Bound states of a tree with two attractive vertices and one lead

The wires are AB, BC, CE of length 1; DF of length 2; CD of length 3. A half-infinite lead starts at C. A continuous ψ has the energy ∫ψ′² + Σαψ(vertex)², with α = −1/2 at B and C; α = 0 at A, E and F; α = 2 at D. Count the levels λ = −κ² below the continuum, and bound them.

Bounds on λ and κ are rounded outwards (lower ones down, upper ones up), and for the supersolution κ coth κℓ is rounded down and κ/sinh κℓ up. Percentages and factors come from the printed bounds, and are rounded up.

For given vertex values, named after the vertices, the least energy is approached with ψ linear on the wires and nearly constant on the leads:

A² + 3B²/2 + 11C²/6 + 17D²/6 + E² + F²/2 − 2AB − 2BC − 2CD/3 − 2CE − DF
= (A − B)² + (1/2)(B − 2C)² + (E − C)² − (7/6)(C + 2D/7)² + (41/14)(D − 7F/41)² + (17/41)F².

With one negative square, there is exactly one negative level.

Cutting every wire at its midpoint lowers all levels, and forcing ψ = 0 at a vertex's neighbours raises the lowest. Either way, each attractive vertex is left at the centre of a star, whose κ solves one equation.

vertex | cut star | pinned star
B | κ[2 tanh(κ/2)] = 1/2, κ ≤ 0.723 | unbound: Σ1/ℓ = 2 ≥ 1/2
C | κ[1 + 2 tanh(κ/2) + tanh(3κ/2)] = 1/2, κ ≤ 0.294 | unbound: Σ1/ℓ = 7/3 ≥ 1/2

So λ₁ ≥ −0.523. No pinned star binds, though the network does.

For given vertex values, the least energy plus κ²∫ψ² is a quadratic form. Its matrix Q has the diagonal α + κ×(leads) + Σκ coth κℓ and the off-diagonals −κ/sinh κℓ. At κ = 0.37, (κ coth κℓ, κ/sinh κℓ) is (1.045, 0.978) for ℓ = 1; (0.588, 0.458) for ℓ = 2; (0.460, 0.274) for ℓ = 3. Rounded down and applied to (23, 24, 16, 2, 15, 2), Q gives

A: 1.045×23 − 0.978×24 = 0.563
B: 1.590×24 − 0.978×(23 + 16) = 0.018
C: 2.420×16 − 0.978×(24 + 15) − 0.274×2 = 0.03
D: 3.048×2 − 0.274×16 − 0.458×2 = 0.796
E: 1.045×15 − 0.978×16 = 0.027
F: 0.588×2 − 0.458×2 = 0.26

Such a positive vector with no negative row (a supersolution) makes Q positive semidefinite, so λ₁ ≥ −0.1369. In general Q has one negative pivot for each level below −κ². Take the pivots from A to F.

At κ = 0.357 they are 1.04, 0.664, 0.951, 2.95, 0.0060, 0.183, and at 0.356 the negative one is F's −2.9, so −0.12745 ≤ λ₁ ≤ −0.12673.

Against that upper bound, κ² of the deepest cut star overstates the binding energy by at most a factor of 4.2, and the supersolution, with κ set just above the numerical ground state's, overstates it by at most 8.1%.

With R the inverse of the zero-energy form's matrix, changing one α by −1/Rᵥᵥ makes that form singular, and a level passes through zero.

vertex | α | Rᵥᵥ | the count becomes
A | 0 | −5/17 | 0 for α ≥ 17/5
B | −1/2 | −22/17 | 0 for α ≥ 3/11 ≈ 0.273
C | −1/2 | −14/17 | 0 for α ≥ 5/7 ≈ 0.714
D | 2 | 7/17 | 2 for α < −3/7 ≈ −0.429
E | 0 | 3/17 | 2 for α < −17/3
F | 0 | 41/17 | 2 for α < −17/41 ≈ −0.415